Smearing bounds for an electron gas in three bands

Point charges Z fill space on a rigid background of charge density −3/(4πr_s³), with Coulomb forces, in Hartree units. We bound the ground-state energy per particle, ε, at r_s = 0.15, 1.5, 6 and 30.

Species | Fixed share | Z | Principal masses | Statistics
A | 0.2 | 1 | 1, 1, 2 | Fermi, twelve flavours
B | 0.6 | 1 | 4, 4, 20 | Fermi, two flavours
C | 0.2 | 1 | 5, 5, 10 | Fermi, twelve flavours

Bounds are rounded outwards (lower ones down, upper ones up), and each species' trial energy is rounded up. Gaps come from the printed numbers.

Following Lieb and Narnhofer, smear each charge over a radius R, with a share Q(y) of it within yR. By Newton's theorem that lowers the repulsion, and with the self-energies Z²α/R added the electrostatic energy is positive. Here α = (1 + ∫₀¹Q²/y² dy)/2. The background costs ZβR²/(2r_s³) more, with β = ∫₀¹y² dQ. The best R = r_s∛(Zα/β) bounds the potential energy by −cZ^(5/3)/r_s, where c = (3/2)∛(α²β).

(a) The density ∝ y³(1 + 2y³)(1 − y) has Q = (105/29)y⁶ − (90/29)y⁷ + (140/29)y⁹ − (126/29)y¹⁰, so Q²/y² = (11025/841)y¹⁰ − (18900/841)y¹¹ + (8100/841)y¹² + (29400/841)y¹³ − (51660/841)y¹⁴ + (22680/841)y¹⁵ + (19600/841)y¹⁶ − (35280/841)y¹⁷ + (15876/841)y¹⁸. Then 2α = 1 + 11025/9251 − 1575/841 + 8100/10933 + 2100/841 − 3444/841 + 2835/1682 + 19600/14297 − 1960/841 + 15876/15979 = 91765513/77689898, and β = 315/116 − 70/29 + 1260/319 − 105/29 = 805/1276. So ∛(α/β) = 0.9782 and c ≤ 0.9056.

(b) The density ∝ y²(1 + 4y)(1 − y⁴) has Q = (9/16)y⁵ + (15/8)y⁶ − (5/16)y⁹ − (9/8)y¹⁰, so Q²/y² = (81/256)y⁸ + (135/64)y⁹ + (225/64)y¹⁰ − (45/128)y¹² − (39/16)y¹³ − (135/32)y¹⁴ + (25/256)y¹⁶ + (45/64)y¹⁷ + (81/64)y¹⁸. Then 2α = 1 + 9/256 + 27/128 + 225/704 − 45/1664 − 39/224 − 9/32 + 25/4352 + 5/128 + 81/1216 = 12360917/10346336, and β = 45/112 + 45/32 − 45/176 − 15/16 = 1515/2464. So ∛(α/β) = 0.9904 and c ≤ 0.9048.

(c) The density ∝ y(1 + 2y²)(1 − y²) has Q = (3/2)y⁴ + y⁶ − (3/2)y⁸, so Q²/y² = (9/4)y⁶ + 3y⁸ − (7/2)y¹⁰ − 3y¹² + (9/4)y¹⁴. Then 2α = 1 + 9/28 + 1/3 − 7/22 − 3/13 + 3/20 = 18856/15015, and β = 1 + 3/4 − 6/5 = 11/20. So ∛(α/β) = 1.045 and c ≤ 0.9012.

The uniform ball has α = β = 3/5 and c = 9/10, the best of these. Ideal Fermi seas, with the masses' geometric mean, bound the kinetic energy by (0.2 × 0.090835 + 0.6 × 0.11492 + 0.2 × 0.018167)/r_s² = 0.090752/r_s². From above, fermions take the best of a Fermi sea, a polarized one and a polarized determinant of Gaussians on a bcc lattice. The species are either mixed but independent, or apart in neutral domains, and the table has each one's energy per particle.

r_s | 0.15 | 1.5 | 6 | 30
ε ≥, (a) | −2.004 | −0.5634 | −0.1485 | −0.03009
ε ≥, (b) | −1.999 | −0.5629 | −0.1483 | −0.03006
ε ≥, (c) | −1.975 | −0.5605 | −0.1477 | −0.02994
ε ≥, uniform balls | −1.967 | −0.5597 | −0.1475 | −0.02990
A mixed | 3.065 (sea) | −0.0569 (sea) | −0.0459 (crystal) | −0.01373 (crystal)
B mixed | 2.669 (sea) | −0.2351 (crystal) | −0.0920 (crystal) | −0.02216 (crystal)
C mixed | −0.165 (sea) | −0.2010 (crystal) | −0.0686 (crystal) | −0.01579 (crystal)
ε ≤, mixed | 2.182 | −0.1926 | −0.0781 | −0.01920
A apart | 10.142 (sea) | −0.0482 (sea) | −0.0565 (polarized) | −0.02151 (crystal)
B apart | 4.289 (sea) | −0.2503 (polarized) | −0.1056 (crystal) | −0.02594 (crystal)
C apart | 0.698 (sea) | −0.2661 (crystal) | −0.1075 (crystal) | −0.02613 (crystal)
ε ≤, apart | 4.742 | −0.2130 | −0.0961 | −0.02509
best gap/(0.9/r_s) | 69% | 58% | 34% | 16%